Is Seidl's plan optimal for three particles with a Lorentzian repulsion?

On a continuous line, the unit cells from x = 0 to 11 have constant densities ρ = A 0.1, B 0.1, C 0.1, D 0.1, E 0.15, F 0.15, G 0.25, H 0.3, J 0.5, K 0.75, L 0.5. Pairs at distance d repel with w = 20.25/(d² + 20.25). V is the least mean repulsion of any plan, a joint distribution of the 3 positions with density ρ.

Bounds on V are rounded outwards (lower ones down, upper ones up), and percentages come from the printed numbers. Numbers after “at least” are rounded down, and those after “within” up, as is the constant κ.

With ∫xρ = 22.8 and ∫x²ρ = 196.300, the mean d² of a pair is at most (196.300 − 519.84/3) = 23.02, which would need a fixed centre of mass. As w is falling and convex in d², V ≥ 1.403.

The running totals of ρ are 0.1, 0.2, 0.3, 0.4, 0.55, 0.7, 0.95, 1.25, 1.75, 2.5, 3. Seidl's plan puts particles where they reach t, t + 1 and t + 2, for t uniform in (0, 1), moving linearly through
t | positions | repulsion, at the unrounded positions
0 | 0, 7.17, 9.33 | 1.283
0.1 | 1, 7.5, 9.47 | 1.384
0.2 | 2, 7.83, 9.6 | 1.499
0.25 | 2.5, 8, 9.67 | 1.563
0.3 | 3, 8.1, 9.73 | 1.630
0.4 | 4, 8.3, 9.87 | 1.785
0.5 | 4.67, 8.5, 10 | 1.895
0.55 | 5, 8.6, 10.1 | 1.947
0.7 | 6, 8.9, 10.4 | 2.118
0.75 | 6.2, 9, 10.5 | 2.144
0.95 | 7, 9.27, 10.9 | 2.252
1 | 7.17, 9.33, 11 | 2.271
Integrating over t gives V ≤ 1.847911. The plan would be optimal if w were convex in d, but w is concave below d ≈ 2.60. The tangent at d = 4.5 stays under w down to 0, and using it on that stretch makes w convex and gives V ≥ 1.767265. The two differ because neighbours come within 1.50.

A plan on cell centres becomes a continuous one, with the same distances, when all particles slide together across their cells. This one gives V ≤ 1.857:
probability | cells | d | repulsion, rounded
0.1 | AHK | 7, 9, 2 | 0.292 + 0.200 + 0.835 = 1.327
0.05 | BHK | 6, 8, 2 | 0.360 + 0.240 + 0.835 = 1.435
0.05 | BHL | 6, 9, 3 | 0.360 + 0.200 + 0.692 = 1.252
0.1 | CJK | 6, 7, 1 | 0.360 + 0.292 + 0.953 = 1.605
0.1 | DJL | 5, 7, 2 | 0.448 + 0.292 + 0.835 = 1.575
0.15 | EKK | 5, 5, 0 | 0.448 + 0.448 + 1.000 = 1.896
0.05 | FJL | 3, 5, 2 | 0.692 + 0.448 + 0.835 = 1.975
0.1 | FKK | 4, 4, 0 | 0.559 + 0.559 + 1.000 = 2.118
0.25 | GJL | 2, 4, 2 | 0.835 + 0.559 + 0.835 = 2.229
0.05 | HHL | 0, 3, 3 | 1.000 + 0.692 + 0.692 = 2.384

For a lower bound, take any plan and round each coordinate up or down at random, independently and without bias, to a mesh of spacing h. That adds a variance of h²/6 on average, so if w″ ≤ κ the repulsion rises by at most κh²/6 for each pair, or κh²/2 in all. Here w″ peaks at d² = 20.25, and κ = 0.0247 suffices. Whatever the plan, each cell's weight goes equally to its ends, giving node occupations m. So for any potential u on the nodes, the rounded plan costs at least the mesh bound, Σmu + min(repulsion − Σu), minimized over all their configurations. For h = 1, with an optimal u rounded:
x = 0, 1, 2, 3, 4, 5, 6, 7, 8, 9, 10, 11: m = 0.05, 0.1, 0.1, 0.1, 0.125, 0.15, 0.2, 0.275, 0.4, 0.625, 0.625, 0.25; u = 0, 0.088, 0.196, 0.335, 0.51, 0.709, 0.954, 1.193, 1.28, 1.29, 1.156, 0.927
Rounded down, Σmu is 3.0233 and the minimum is −1.1966, with particles at 2, 8 and 10.

Finer meshes, with upper bounds from sliding plans across cells of side h (the best of which stands for V in gap/V), give
h | nodes | mesh bound | κh²/2, rounded up | V ≥ | V ≤ | gap/V | time
1 | 12 | 1.826 | 0.013 | 1.813 | 1.857 | 2.4% | 0.01 s
1/2 | 23 | 1.8372 | 0.0031 | 1.8341 | 1.8438 | 0.53% | 0.02 s
1/4 | 45 | 1.83918 | 0.00078 | 1.83840 | 1.84100 | 0.14% | 0.04 s
1/8 | 89 | 1.83986 | 0.00020 | 1.83966 | 1.84029 | 0.034% | 0.1 s
1/16 | 177 | 1.840002 | 0.000049 | 1.839953 | 1.840115 | 0.0088% | 0.7 s
1/32 | 353 | 1.840041 | 0.000013 | 1.840028 | 1.840070 | 0.0023% | 5 s

In the finest mesh plan, particles can coincide, and the centre of mass has variance 0.84, against 1.1 in Seidl's. A particle's mean distance to its nearest neighbour, by its cell, is (uncertified)
cell | A | B | C | D | E | F | G | H | J | K | L
Seidl's plan | 6.83 | 6.17 | 5.48 | 4.70 | 3.95 | 3.25 | 2.60 | 1.97 | 1.54 | 1.69 | 1.54
mesh plan | 7.00 | 6.34 | 5.59 | 5.12 | 4.71 | 3.47 | 2.07 | 1.46 | 1.72 | 0.96 | 2.04

The best of these bounds are 1.840028 ≤ V ≤ 1.840070, so Seidl's plan is too high by at least 0.42%. Changing the range in w = s/(d² + s), and taking the better of the mesh h = 1/16 and the bounds from Seidl's plan:
s | V ≥ | V ≤ | Seidl's plan | which is
2.25 | 0.6833 | 0.6834 | 0.6834 | optimal, as the tangent at d = 1.5 leaves w unchanged at all its distances
6.25 | 1.190917 | 1.191281 | 1.192048 | too high by at least 0.064%
49 | 2.2697 | 2.2699 | 2.2927 | too high by at least 1.0%
182.25 | 2.7116 | 2.7118 | 2.7328 | too high by at least 0.77%